Sum-rule bounds on the frontier π polarizability of the phenothiazine radical cation

The phenothiazine radical cation, C₁₂H₉NS⁺, has the SMILES c1ccc2c(c1)Nc1ccccc1S2 when neutral, whose order numbers its heavy atoms. It is held planar, with these (y, z) in Å and their images under y → −y: C1 (3.64, −0.71), C2 (3.77, 0.70), C3 (2.63, 1.49), C4 (1.35, 0.92), C5 (1.24, −0.50), C6 (2.39, −1.30), N7 (0, −1.10), S14 (0, 1.97). Hydrogens lie on the outer bisectors, with C–H = 1.09 Å and N–H = 1.01 Å. Ĥ is the Coulomb Hamiltonian of 15 π electrons (88 more are frozen) in 10 orbitals: π₁² π₂² π₃² π₄² π₅² π₆² π₇² π₈¹ of Hartree–Fock (ROHF) in 6-31G, and the lowest 2 of the 6 virtual π combinations closest to the STO-3G space. Its rounded integrals define a finite-basis problem, not the continuum one. Energies are in Eh, with totals counted from E(ROHF) = −911.166 Eh. The spin-averaged Fock levels are π₁ −0.772 (35% on N7), π₂ −0.673, π₃ −0.650 (34% on S14), π₄ −0.584, π₅ −0.514 (17% each on C6 and C9), π₆ −0.493 (16% each on C11 and C2), π₇ −0.464, π₈ −0.312 (26% on S14), π₉ 0.024 (16% each on C5 and C8) and π₁₀ 0.068 (17% each on C12 and C3). Percentages are uncertified weights of orbitals on atoms and, below, of vectors in excitations i → a of the ROHF determinant (only the largest are listed).

ψ is the lowest of 1650 ²B₁ states (in C₂v). An excited state n, at ω above it, has strength s = |⟨n|Y|ψ⟩|², where Y sums the electrons' coordinates. Bound α_yy = 2Σs/ω, and likewise α_zz, in atomic units, from the sums m_k = Σsωᵏ, which are expectation values in ψ, and a sharp floor under ω. Bounds are rounded outwards. Widths are taken from the printed bounds; other table entries, intermediate steps and diagnostics use unrounded values.

Y takes ψ into 1650 excited ²A₂ states, as 39% π₆ → π₈, 36% π₇ → π₉ and 9.4% π₈ → π₁₀. The lowest (92% π₆ → π₈) has ω ≥ Δ = 0.117. Both ψ and Δ come from an untimed diagonalization, and are then verified. The sums are m₀ = 18.0771, m₁ = 5.74198, m₂ = 2.67937 and m₃ = 1.79428. Putting every ω at Δ gives Unsöld's α_yy ≤ 2m₀/Δ = 36.154/0.117 ≈ 310. The mean is a₁ = m₁/m₀ = 0.31764, so by convexity α_yy ≥ 36.154/0.31764 ≈ 113. With the variance b₁² = m₂/m₀ − a₁² ≈ 0.04732, the worst case is a 2×2 matrix with elements a₁, b₁ and a* that has one level at Δ. That needs a* = 0.117 + 0.04732/(0.31764 − 0.117) ≈ 0.353, so α_yy ≤ 36.154/(0.31764 − 0.04732/0.3529) ≈ 197. From m₃ the true element is a₂ ≈ 0.7849, and 36.154/(0.31764 − 0.04732/0.7849) ≈ 140 is a lower bound again. In general the sums through m_2k fix k Lanczos steps, and α_yy = 2m₀/(a₁ − b₁²/(a₂ − b₂²/…)). As the derivatives of 1/ω alternate in sign, this is too low when cut off after a_k (Gauss), and too high when closed by the a* that puts a pole at Δ (Radau):
k | a_k | b_k | a* | α_yy ≥ | ≤ | width/middle
1 | 0.3176 | 0.2175 | 0.3529 | 113 | 197 | 54%
2 | 0.7849 | 0.4154 | 0.5164 | 140 | 171 | 20%
3 | 0.7657 | 0.4332 | 0.8695 | 155 | 167 | 7.5%
4 | 1.140 | 0.4931 | 1.017 | 162.4 | 165.8 | 2.1%
5 | 1.372 | 0.5893 | 1.096 | 164.65 | 165.62 | 0.59%
6 | 1.488 | 0.6463 | 1.183 | 165.28 | 165.57 | 0.18%
7 | 1.645 | 0.6382 | 0.9984 | 165.467 | 165.551 | 0.051%
8 | 1.637 | 0.6848 | 0.8516 | 165.510 | 165.542 | 0.019%

The 8 steps take 21 ms. At k = 2, Gauss puts the rounded strengths 15.65 at 0.232 and 2.42 at 0.870, and Radau 6.52 at 0.117, 10.70 at 0.376 and 0.85 at 1.126. The uncertified spectrum's main lines are 5.63 at 0.117 (92% π₆ → π₈), 4.46 at 0.308 (72% π₇ → π₉) and 3.15 at 0.328 (57% π₇ → π₉). Radau's pole at Δ gives 66% of its bound, and the real level 58% of α_yy. The upper side has 15% of the unrounded slack. The oscillator strengths sum to 2m₁ = 11.5, against 15 active electrons.

Z takes ψ into 1649 excited ²B₁ states, as 30% π₆ → π₉, 30% π₅ → π₁₀ and 15% π₃ → π₈. The lowest (94% π₇ → π₈) has ω ≥ Δ = 0.087. Here m₀ = 7.975, so α_zz ≤ 15.95/0.087 ≈ 184, and then:
k | a_k | b_k | a* | α_zz ≥ | ≤ | width/middle
1 | 0.3642 | 0.1482 | 0.1662 | 43.7 | 68.8 | 45%
2 | 0.3823 | 0.3412 | 0.6257 | 51.9 | 63.3 | 20%
3 | 0.8988 | 0.3881 | 0.6383 | 57.5 | 61.9 | 7.4%
4 | 1.064 | 0.5112 | 0.7001 | 59.4 | 61.3 | 3.1%
5 | 1.138 | 0.6173 | 0.9562 | 60.29 | 61.10 | 1.3%
6 | 1.435 | 0.6794 | 1.052 | 60.69 | 61.04 | 0.58%

By each table's last row, the difference α_yy − α_zz lies in [104.470, 104.852], and its sign is settled at k = 1. At a frequency ν < 0.117, 2/ω becomes 1/(ω − ν) + 1/(ω + ν). At k = 8, the ν² coefficient of α_yy lies in [7624, 7649], and α_yy(ν) in:
ν | k = 1 | k = 2 | k = 8
0.035 | [115, 214] | [143, 182] | [175.694, 175.764]
0.07 | [119, 291] | [154, 235] | [221.87, 222.32]
0.11 | [129, 1470] | [179, 1025] | [854, 905]